Gap of a frustration-free condensate with 5 modes

N bosons with annihilators a, b, c, d, e have the Hamiltonian H/N, where H = B₁†B₁ + B₂†B₂ + B₃†B₃ + B₄†B₄ + B₅†B₅ + 2B₆†B₆ and
B₁ = ac − 2b²
B₂ = ad − 2bc
B₃ = ae − 2bd
B₄ = bd − c²
B₅ = be − cd
B₆ = ce − d²
Bound the least nonzero level Δ as N → ∞.

All bounds are rounded outwards (lower ones down, upper ones up). The percentage width comes from the printed bounds.

H is a sum of positive terms hᵢⱼ, one for each pair of particles. On monomials in the creation operators it acts by differentiation, and is an integer matrix. It conserves n(b) + 2n(c) + 3n(d) + 4n(e). Two particles: H = [[1,−4], [−2,8]] on ac,b²; H = [[1,−2], [−2,4]] on ad,bc; H = [[1,−2,0], [−2,5,−2], [0,−1,2]] on ae,bd,c²; H = [[1,−1], [−1,1]] on be,cd; H = [[2,−4], [−2,4]] on ce,d²; and H = 0 on any other pair. So a pair term has norm 9.

Upper bounds. A condensate φ on which every B vanishes has zero energy. Move one boson to an eigenvector of the weighted sum of ∇B∇Bᵀ/|φ|². That state is an eigenstate of H/N up to an error of order 1/√N, so each nonzero eigenvalue x is at least Δ. A search for condensates with low x gave these examples. By amplitudes a:b:c:d:e,
1:0:0:0:0 has [[0,0,0,0,0], [0,0,0,0,0], [0,0,1,0,0], [0,0,0,1,0], [0,0,0,0,1]], x²(x − 1)³ = 0, so Δ ≤ 1.
0:0:0:0:1 has [[1,0,0,0,0], [0,1,0,0,0], [0,0,2,0,0], [0,0,0,0,0], [0,0,0,0,0]], x²(x − 1)²(x − 2) = 0, so Δ ≤ 1.
1:1:2:4:8 has [[84,−88,−6,−12,8], [−88,176,−44,0,0], [−6,−44,165,−126,28], [−12,0,−126,138,−36], [8,0,28,−36,10]]/86, x²(159014x³ − 1059477x² + 2022806x − 910371) = 0, so Δ ≤ 0.6495.
2:1:1:1:1 has [[3,−8,0,0,2], [−8,26,−7,0,−3], [0,−7,15,−9,1], [0,0,−9,18,−9], [2,−3,1,−9,7]]/8, x²(128x³ − 1104x² + 2900x − 2205) = 0, so Δ ≤ 1.330.

Lower bounds. H² sums products of pair terms that coincide (≥ 0), share one particle (T) or are disjoint (R ≥ 0). If T + tR ≥ κH for n particles and some fixed t, averaging over the n-subsets of N particles gives T + tR(n − 3)/(N − 3) ≥ κH(N − 2)/(n − 2). For large N the left side is at most H², so Δ ≥ κ/(n − 2). For n = 3, κ is the least generalized eigenvalue away from the zero mode. On the classes of connected states on which H acts:
a²c,ab²: H = [[2,−4], [−4,8]], T = [[2,−4], [−4,8]], κ = 1
a²d,abc,b³: H = [[2,−2,0], [−4,5,−12], [0,−2,24]], T = [[2,−4,24], [−8,28,−240], [8,−40,384]], κ² − 17κ + 12 = 0, κ = (17 − √241)/2
a²e,abd,ac²,b²c: H = [[2,−2,0,0], [−4,6,−2,−4], [0,−1,4,−4], [0,−2,−4,16]], T = [[2,−4,0,8], [−8,18,10,−60], [0,5,10,−40], [8,−30,−40,168]], 3κ³ − 35κ² + 29κ + 15 = 0, κ = −0.3579
abe,acd,b²d,bc²: H = [[2,−1,−4,0], [−1,3,−4,−4], [−2,−2,18,−2], [0,−2,−2,10]], T = [[6,5,−52,8], [5,10,−36,−24], [−26,−18,210,−34], [4,−12,−34,66]], 17κ³ − 301κ² + 1151κ + 349 = 0, κ = −0.2821
ace,ad²,b²e,bcd,c³: H = [[4,−4,−4,−2,0], [−2,6,0,−2,0], [−2,0,10,−1,0], [−2,−4,−2,10,−6], [0,0,0,−1,6]], T = [[10,−8,−16,−4,0], [−4,18,12,−18,12], [−8,12,34,−14,6], [−4,−36,−28,67,−54], [0,4,2,−9,24]], 14κ⁴ − 207κ³ + 1002κ² − 1924κ + 1219 = 0, κ = 1.286
ade,bce,bd²,c²d: H = [[2,−2,−4,0], [−2,7,−4,−2], [−2,−2,14,−2], [0,−1,−2,4]], T = [[6,0,−32,8], [0,29,−48,−10], [−16,−24,130,−18], [4,−5,−18,12]], 9κ³ − 125κ² + 403κ − 215 = 0, κ = 0.6635
ae²,bde,c²e,cd²: H = [[2,−2,0,0], [−4,6,−2,−2], [0,−1,6,−4], [0,−1,−4,6]], T = [[2,−4,0,4], [−8,15,−2,−12], [0,−1,24,−22], [4,−6,−22,26]], 5κ³ − 36κ² + 54κ + 13 = 0, κ = −0.2104
be²,cde,d³: H = [[2,−1,0], [−2,3,−12], [0,−2,12]], T = [[2,−3,12], [−6,21,−108], [4,−18,96]], κ² − 9κ + 6 = 0, κ = (9 − √57)/2
ce²,d²e: H = [[4,−4], [−4,4]], T = [[8,−8], [−8,8]], κ = 2
That proves nothing.
For n = 4, t = 1, κ is the least generalized eigenvalue away from the zero mode. On the worst classes of connected states on which H acts:
a³e,a²bd,a²c²,ab²c,b⁴: H = [[3,−2,0,0,0], [−6,7,−2,−4,0], [0,−1,6,−4,0], [0,−4,−8,17,−24], [0,0,0,−2,48]], T + R = [[6,−8,0,8,0], [−24,38,20,−68,96], [0,10,28,−52,96], [24,−68,−104,264,−1344], [0,8,16,−112,1920]], κ⁴ − 55κ³ + 616κ² − 1228κ − 160 = 0, κ = −0.1227
a²be,a²cd,ab²d,abc²,b³c: H = [[3,−1,−4,0,0], [−1,5,−4,−4,0], [−4,−4,19,−2,−6], [0,−4,−2,12,−12], [0,0,−2,−4,36]], T + R = [[14,10,−60,8,24], [10,28,−48,−40,72], [−60,−48,270,−8,−276], [8,−40,−8,148,−456], [8,24,−92,−152,1080]], 38κ⁴ − 1951κ³ + 27793κ² − 114516κ + 10060 = 0, κ = 0.08979
the 8 states connected to a²e²: κ = 0.1615
ae³,bde²,c²e²,cd²e,d⁴: H = [[3,−2,0,0,0], [−6,7,−2,−2,0], [0,−1,10,−4,0], [0,−2,−8,8,−24], [0,0,0,−2,24]], T + R = [[6,−8,0,4,0], [−24,32,−4,−18,48], [0,−2,80,−46,96], [12,−18,−92,108,−624], [0,4,16,−52,480]], 7κ⁴ − 232κ³ + 2030κ² − 4988κ − 464 = 0, κ = −0.08971
That proves nothing.

Lower bounds on Δ as n grows. Knabe's version uses only the n-particle gap ε and the pair term's norm, and the other columns are κ/(n − 2):
n | largest matrix | gap ε of H ≥ | Knabe (ε − 9)/(n − 2) | t = 0 | t = 1 | t = 100 | seconds
3 | 5 | 2 | none | fails (≈ −0.36) | fails (≈ −0.36) | fails (≈ −0.36) | 0.03
4 | 8 | 2.319 | none | fails (≈ −0.14) | fails (≈ −0.061) | fails (≈ −0.042) | 0.04
5 | 12 | 2.72 | none | fails (≈ −0.0049) | 0.0636 | 0.0672 | 0.1
7 | 24 | 3.695 | none | 0.161 | 0.204 | 0.207 | 0.2
10 | 55 | 5.433 | none | 0.299 | 0.329 | 0.332 | 0.5
15 | 150 | 8.116 | none | 0.407 | 0.417 | 0.432 | 2

So 0.432 ≤ Δ ≤ 0.6495, a width of 33% of the upper bound. A worst state (uncertified) at n = 15, t = 100 has mean composition 4:1:1:11:83%, against 1:1:5:19:74% for the best condensate above.